Slowest relaxation of a stirred mixture of 4 species

N particles react by
A + C ⇌ 2B, k = 3 forward, 2 back
A + D ⇌ B + C, k = 2 forward, 1 back
B + D ⇌ 2C, k = 8 forward, 6 back
at rates k·nn′/N, or k·n(n − 1)/N for like reactants. Bound the master equation's least nonzero decay rate Δ, over all compositions, as N → ∞.

All bounds are rounded outwards (lower ones down, upper ones up). The percentage width comes from the printed bounds.

Write dp/dt = −Hp/N. Detailed balance holds at A:B:C:D = 3:3:2:1, so H is similar to a sum of positive terms hᵢⱼ, one for each pair of particles. It conserves n(B) + 2n(C) + 3n(D). Two particles: H = [[3,−4], [−3,4]] on AC,BB; H = [[2,−1], [−2,1]] on AD,BC; H = [[8,−12], [−8,12]] on BD,CC; and H = 0 on any other pair. So a pair term has norm 20.

Upper bounds. The fractions obey a′ = −3ac − 2ad + 2b² + bc, b′ = 6ac + 2ad − 4b² − bc − 8bd + 6c², c′ = −3ac + 2ad + 2b² − bc + 16bd − 12c², d′ = −2ad + bc − 8bd + 6c². Near an equilibrium, linear observables are eigenfunctions up to an error of order 1/√N, so each nonzero eigenvalue x of the linearized dynamics is at least Δ. Among the species present, its matrix is minus the Jacobian. For absent species it is instead minus the rate matrix of one such particle in that background, which counts as lost when a reaction leaves two of them. A search for equilibria with low x gave these examples. By composition A:B:C:D,
1:0:0:0 has [[0,0,0,0], [0,0,0,0], [0,0,3,0], [0,0,0,2]], x²(x − 2)(x − 3) = 0, so Δ ≤ 2.
0:0:0:1 has [[2,0,0,0], [0,8,0,0], [0,0,0,0], [0,0,0,0]], x²(x − 2)(x − 8) = 0, so Δ ≤ 2.
648:108:12:1 has [[38,−444,1836,1296], [−74,884,−3924,−432], [34,−436,2340,−3024], [2,−4,−252,2160]]/769, x²(591361x² − 4169518x + 6664480) = 0, so Δ ≤ 2.450.
3:3:2:1 has [[8,−14,6,6], [−14,34,−39,18], [4,−26,60,−54], [2,6,−27,30]]/9, x²(81x² − 1188x + 3040) = 0, so Δ ≤ (66 − 2√329)/9 ≤ 3.303.
3:6:8:8 has [[40,−32,3,6], [−64,120,−108,42], [8,−144,207,−102], [16,56,−102,54]]/25, x²(625x² − 10525x + 27262) = 0, so Δ ≤ 3.198.

Lower bounds. H² sums products of pair terms that coincide (≥ 0), share one particle (T) or are disjoint (R ≥ 0). If T + tR ≥ κH for n particles and some fixed t, averaging over the n-subsets of N particles gives T + tR(n − 3)/(N − 3) ≥ κH(N − 2)/(n − 2). For large N the left side is at most H², so Δ ≥ κ/(n − 2). For n = 3, κ is the least generalized eigenvalue away from the zero mode. On the classes of connected states on which H acts:
AAC,ABB: H = [[6,−4], [−6,4]], T = [[18,−12], [−18,12]], κ = 3
AAD,ABC,BBB: H = [[4,−1,0], [−4,4,−12], [0,−3,12]], T = [[8,−5,12], [−20,32,−108], [12,−27,96]], κ² − 10κ + 13 = 0, κ = 5 − 2√3
ABD,ACC,BBC: H = [[10,−12,−2], [−8,18,−4], [−2,−6,6]], T = [[34,−84,22], [−56,162,−52], [22,−78,30]], (κ − 1)(7κ − 67) = 0, κ = 1
ACD,BBD,BCC: H = [[5,−4,−2], [−3,20,−12], [−2,−16,14]], T = [[14,−40,16], [−30,256,−162], [16,−216,146]], 11κ² − 165κ + 298 = 0, κ = 2.100
ADD,BCD,CCC: H = [[4,−1,0], [−4,9,−36], [0,−8,36]], T = [[8,−10,36], [−40,210,−900], [32,−200,864]], κ² − 26κ + 40 = 0, κ = 13 − √129
BDD,CCD: H = [[16,−12], [−16,12]], T = [[128,−96], [−128,96]], κ = 8
So Δ ≥ 1.
For n = 4, t = 1, κ is the least generalized eigenvalue away from the zero mode. On the classes of connected states on which H acts:
AAAC,AABB: H = [[9,−4], [−9,4]], T + R = [[54,−24], [−54,24]], κ = 6
AAAD,AABC,ABBB: H = [[6,−1,0], [−6,7,−12], [0,−6,12]], T + R = [[24,−10,12], [−60,82,−144], [36,−72,132]], κ² − 15κ + 38 = 0, κ = (15 − √73)/2
AABD,AACC,ABBC,BBBB: H = [[12,−12,−2,0], [−8,24,−4,0], [−4,−12,9,−24], [0,0,−3,24]], T + R = [[76,−168,12,48], [−112,396,−88,96], [24,−264,154,−624], [12,36,−78,480]], 4κ³ − 161κ² + 1783κ − 3938 = 0, κ = 2.925
AACD,ABBD,ABCC,BBBC: H = [[10,−4,−2,0], [−6,22,−12,−3], [−4,−16,20,−12], [0,−2,−6,15]], T + R = [[78,−68,−6,36], [−102,352,−234,42], [−12,−312,384,−288], [36,28,−144,210]], 30κ³ − 1141κ² + 12619κ − 37038 = 0, κ = 4.654
AADD,ABCD,ACCC,BBBD,BBCC: H = [[8,−1,0,0,0], [−8,14,−36,−12,−4], [0,−8,45,0,−4], [0,−3,0,36,−12], [0,−2,−9,−24,20]], T + R = [[48,−19,36,12,4], [−152,346,−1368,−420,164], [64,−304,1566,192,−200], [24,−105,216,1056,−420], [16,82,−450,−840,452]], 42κ⁴ − 3321κ³ + 83244κ² − 721511κ + 1819026 = 0, κ = 4.334
ABDD,ACCD,BBCD,BCCC: H = [[20,−12,−2,0], [−16,20,−4,−3], [−4,−6,22,−36], [0,−2,−16,39]], T + R = [[268,−228,−30,108], [−304,334,−60,−24], [−60,−90,738,−1458], [96,−16,−648,1374]], 111κ³ − 6586κ² + 100721κ − 350550 = 0, κ = 4.948
ACDD,BBDD,BCCD,CCCC: H = [[7,−4,−2,0], [−3,36,−12,0], [−4,−32,22,−72], [0,0,−8,72]], T + R = [[36,−80,−4,144], [−60,1024,−450,864], [−8,−1200,1046,−5328], [32,256,−592,4320]], 15κ³ − 1399κ² + 30264κ − 105392 = 0, κ = 4.296
ADDD,BCDD,CCCD: H = [[6,−1,0], [−6,17,−36], [0,−16,36]], T + R = [[24,−20,36], [−120,548,−1188], [96,−528,1152]], κ² − 36κ + 112 = 0, κ = 18 − 2√53
BDDD,CCDD: H = [[24,−12], [−24,12]], T + R = [[384,−192], [−384,192]], κ = 16
So Δ ≥ 1.46.

Lower bounds on Δ as n grows. Knabe's version uses only the n-particle gap ε and the pair term's norm, and the other columns are κ/(n − 2):
n | largest matrix | gap ε of H ≥ | Knabe (ε − 20)/(n − 2) | t = 0 | t = 1 | t = 100 | seconds
3 | 3 | 4.708 | none | 1 | 1 | 1 | 0.04
4 | 5 | 6.479 | none | 1.36 | 1.46 | 1.61 | 0.07
5 | 6 | 8.291 | none | 1.53 | 1.65 | 5/3 | 0.09
7 | 10 | 12 | none | 1.68 | 1.73 | 1.73 | 0.1
10 | 18 | 17.68 | none | 1.74 | 1.79 | 1.79 | 0.2
15 | 36 | 27.35 | 0.565 | 1.80 | 1.84 | 1.84 | 0.4
25 | 91 | 46.97 | 1.17 | 1.85 | 1.900 | 1.900 | 1

So 1.900 ≤ Δ ≤ 2, a width of 5.0% of the upper bound. A worst state (uncertified) at n = 25, t = 100 has mean composition 96:<1:<1:4%, against 100:0:0:0% for the nearest tied best equilibrium above.